Quantum Max Cut on a bipartite graph with 11 vertices and 20 edges

On 11 qubits, hᵢⱼ = (1 − SWAPᵢⱼ)/2 projects on a singlet. Bound the top eigenvalue λ of Σ hᵢⱼ over the 20 edges 1–2, 1–4, 1–10, 2–3, 2–7, 2–11, 3–4, 3–6, 4–5, 4–7, 5–6, 5–8, 6–7, 6–9, 7–8, 7–10, 8–9, 8–11, 9–10, 10–11.

Bounds are rounded outwards (lower ones down, upper ones up). Percentages come from the printed bounds, and the share of λ that the cut achieves is rounded down.

Any state's score bounds λ from below. A maximum cut, {1,3,5,7,9,11} | {2,4,6,8,10}, takes every edge, and scores 20/2 as a product state. Singlets on the matching 2–11, 3–6, 4–7, 5–8, 9–10 leave 1/4 on the other edges, and score 5 + 15/4 = 8.75.

From above, a star of d edges has Σh ≤ (d+1)/2, so the positive parts of 2⟨h⟩ − 1 form a fractional matching. Its dual, yᵢ + yⱼ ≥ 1 with y = 1 on {2,4,6,8,10} (0 elsewhere), gives λ ≤ (20 + 5)/2 = 12.5.

Squares of Hermitian operators are nonnegative, and expand by h² = h and {hᵢⱼ, hᵢₖ} = (hᵢⱼ + hᵢₖ − hⱼₖ)/2. Images are under the 10 symmetries generated by (3 11)(4 10)(5 9)(6 8) and (1 3 5 9 11)(2 4 6 8 10).
  (5 − 2(h₁,₂ + h₂,₃ + h₂,₇ + h₂,₁₁))² = 25 − 10(h₁,₂ + h₂,₃ + h₂,₇ + h₂,₁₁) − 2(h₁,₃ + h₁,₇ + h₁,₁₁ + h₃,₇ + h₃,₁₁ + h₇,₁₁), weight 1, 5 images
The weighted sum is ≥ 0, with constant 5×25 = 125. Dropping non-edges, each coefficient of −h should reach 10:
  1–2, 3–4, 5–6, 8–9, 10–11: 10
  10 edges like 1–4: 10
  2–7, 4–7, 6–7, 7–8, 7–10: 10
So λ ≤ 125/10 = 12.5.

Diagonalization certifies 12.20280 ≤ λ ≤ 12.20281. Measured from the lower end, the stars are 2.4% off and these squares 2.4%. At level k of a hierarchy, a semidefinite program finds the best sum of squares of degree-k polynomials in Paulis or swaps:
  Pauli level 1 (9 moments): λ ≤ 20.0001, 64% off
  swap level 1 (123 moments): λ ≤ 12.2706, 0.56% off
  Pauli level 2 (123 moments, 0.1 s): λ ≤ 12.2445, 0.34% off
  swap level 1 plus products of two edges (650 moments, 1 s): λ ≤ 12.20281, <0.001% off

Uncertified ⟨h⟩ at swap level 1 (in brackets, the top eigenstate), for one edge of each symmetry class: 0.63 (0.63) on 1–2, 0.62 (0.62) on 1–4, 0.58 (0.58) on 2–7.

Total spin 11/2 scores 0. For each lower total spin S, the top eigenvalue, and its bound from swap level 1 with ⟨hS²⟩ = S(S+1)⟨h⟩ imposed:
  S = 9/2, irrep [10,1], dimension 11 − 1 = 10: x/2 ≈ 3.866, where x² − 12x + 33 = 0; bound 3.867
  S = 7/2, irrep [9,2], dimension 55 − 11 = 44: 6.927; bound 7.058
  S = 5/2, irrep [8,3], dimension 165 − 55 = 110: 9.375; bound 9.560
  S = 3/2, irrep [7,4], dimension 330 − 165 = 165: 11.139; bound 11.271
  S = 1/2, irrep [6,5], dimension 462 − 330 = 132: 12.203; bound 12.269
Only S = 1/2 has a bound reaching λ.

By the printed squares alone, the cut achieves 10/12.5 ≥ 80.0% of λ.